A one-dimensional cluster A₂BC with contact forces

The real line holds two bosons A of mass 2, one particle B of mass 9 and one particle C of mass 2. H = Σpᵢ²/2mᵢ + Σgᵢⱼδ(xᵢ − xⱼ) over six pairs (ħ = 1), where g(AA) = −2, g(AB) = −4, g(AC) = −2 and g(BC) = −1. Is A₂BC stable, and where is the bottom E of its spectrum?

Decimal bounds, including those on the margin of stability, are rounded outwards (lower ones down, upper ones up). Percentages come from the printed bounds.

A pair of reduced mass μ has the cusp exp(−κ|x|), with κ = −μg: κ(AA) = 2 × 1 = 2, κ(AB) = 4 × 18/11 = 72/11, κ(AC) = 2 × 1 = 2 and κ(BC) = 1 × 18/11 = 18/11. So A₂ is bound at −½ × 2 × 2 = −2, AB is bound at −½ × 72/11 × 4 = −144/11, AC is bound at −½ × 2 × 2 = −2 and BC is bound at −½ × 18/11 × 1 = −9/11.

Hall–Post: the internal kinetic energy is the sum of the pairs' relative ones with weights (mᵢ + mⱼ)/15, and each weight divides that pair's energy. That gives E ≥ −2/(4/15) − 2 × (144/11)/(11/15) − 2 × 2/(4/15) − (9/11)/(11/15) = −1305/22 ≥ −59.3182.

Barta: E is at least the least Hψ/ψ of any positive ψ. The product ψ of the six cusps cancels every δ, and decays in each gap at the rate a = Σκ of the pairs spanning it. With vᵢ = −∂ᵢ ln ψ/mᵢ, the six orderings up to reflection have
ordering | a | v | Hψ/ψ = −Σ½mv² | probability, rounded to sum to 1
AABC | 116/11, 188/11, 62/11 | −58/11, −36/11, 14/11, 31/11 | −3364/121 − 1296/121 − 882/121 − 961/121 = −6503/121 | 0.1970
AACB | 116/11, 188/11, 162/11 | −58/11, −36/11, 13/11, 18/11 | −3364/121 − 1296/121 − 169/121 − 1458/121 = −6287/121 | 0.0754
ABAC | 116/11, 134/11, 62/11 | −58/11, −2/11, 36/11, 31/11 | −3364/121 − 18/121 − 1296/121 − 961/121 = −5639/121 | 0.2763
ABCA | 116/11, 134/11, 116/11 | −58/11, −2/11, 9/11, 58/11 | −3364/121 − 18/121 − 81/121 − 3364/121 = −6827/121 | 0.1477
ACAB | 116/11, 134/11, 162/11 | −58/11, −9/11, −14/11, 18/11 | −3364/121 − 81/121 − 196/121 − 1458/121 = −5099/121 | 0.1057
BAAC | 162/11, 134/11, 62/11 | −18/11, 14/11, 36/11, 31/11 | −1458/121 − 196/121 − 1296/121 − 961/121 = −3911/121 | 0.1979
The least value, in ABCA, proves E ≥ −6827/121 ≥ −56.4215. The probabilities go as 1/Πa, and averaging with their unrounded values gives E ≤ −46.5657.

The v need not be a gradient. Squaring ∂ᵢ + mᵢvᵢ proves E ≥ −max Σ½mv² whenever the separation speeds of two neighbours, before and after their exchange, add up to at least −2g: 4 for AA, 8 for AB, 4 for AC and 2 for BC. The optimum rounds to this, with v reversed and negated in mirror images.
ordering | v | Σ½mv²
AABC | −4.99, −2.99, 1.17, 2.69 | 47.23635
AACB | −5.06, −3.06, 1.09, 1.57 | 47.24735
ABAC | −4.86, −0.42, 3.42, 3.34 | 47.2654
ABCA | −4.76, −0.2, 0.8, 4.88 | 47.292
ACAB | −5.24, −1.45, −1.6, 1.84 | 47.3553
BAAC | −1.99, 1.57, 3.57, 3.78 | 47.31865
In ABAC, for instance, AB has 4.44 + 3.56 = 8 with BAAC, BA has 3.84 + 4.16 = 8 with AABC and AC has −0.08 + 4.08 = 4 with ABCA. Hence E ≥ −47.3553.

For an upper bound, let the rate in a gap depend freely on the two groups that it separates: a = 10.1 for A–ABC, 15.8 for B–A₂C, 6.2 for C–A₂B, 16.6 for A₂–BC and 12.8 for AB–AC.
ordering | probability, rounded to sum to 1 | v | Σ½mv² | contacts Σga
AABC | 0.2073 | −5.05, −3.25, 52/45, 3.1 | 51.68 | −20.2 − 66.4 − 6.2 = −92.8
AACB | 0.0814 | −5.05, −3.25, 0.4, 79/45 | 50.09 | −20.2 − 33.2 − 15.8 = −69.2
ABAC | 0.2689 | −5.05, −0.3, 3.3, 3.1 | 46.41 | −40.4 − 51.2 − 12.4 = −104
ABCA | 0.1650 | −5.05, −0.3, 1.35, 5.05 | 53.23 | −40.4 − 12.8 − 20.2 = −73.4
ACAB | 0.1055 | −5.05, −1.35, −1.5, 79/45 | 43.44 | −20.2 − 25.6 − 63.2 = −109
BAAC | 0.1719 | −79/45, 1.5, 3.3, 3.1 | 36.62 | −63.2 − 25.6 − 12.4 = −101.2
The unrounded entries give E ≤ −46.9096, and sums of 3, 8 and 24 such functions, with identical particles told apart and then symmetrized, give −47.0010, −47.0447 and −47.0566 (1.2 s).

Against E ≤ −47.0566, relative gaps are 26% for Hall–Post, 20% for Barta and 0.47% for the unrounded v, whose bound is −47.2791 (20 ms). Uncertified, the optimum's multipliers (and the trial state) give probability 0.264 (0.269) to ABAC, 0.223 (0.215) to AABC and 0.181 (0.169) to ABCA, the trial state's three likeliest orderings, while ⟨δ⟩ is 5.20 (5.15) for AA, 7.84 (7.83) for AB, 4.23 (4.15) for AC and 4.45 (4.60) for BC.

The same bound on the fragments gives thresholds of at least −34.5140 for C + A₂B, at least −18.6954 for A + ABC, −166/11 for AB + AC, −8 for B + A₂C and −31/11 for A₂ + BC. So A₂BC is stable, by at least 12.5426, or about 27% of |E|.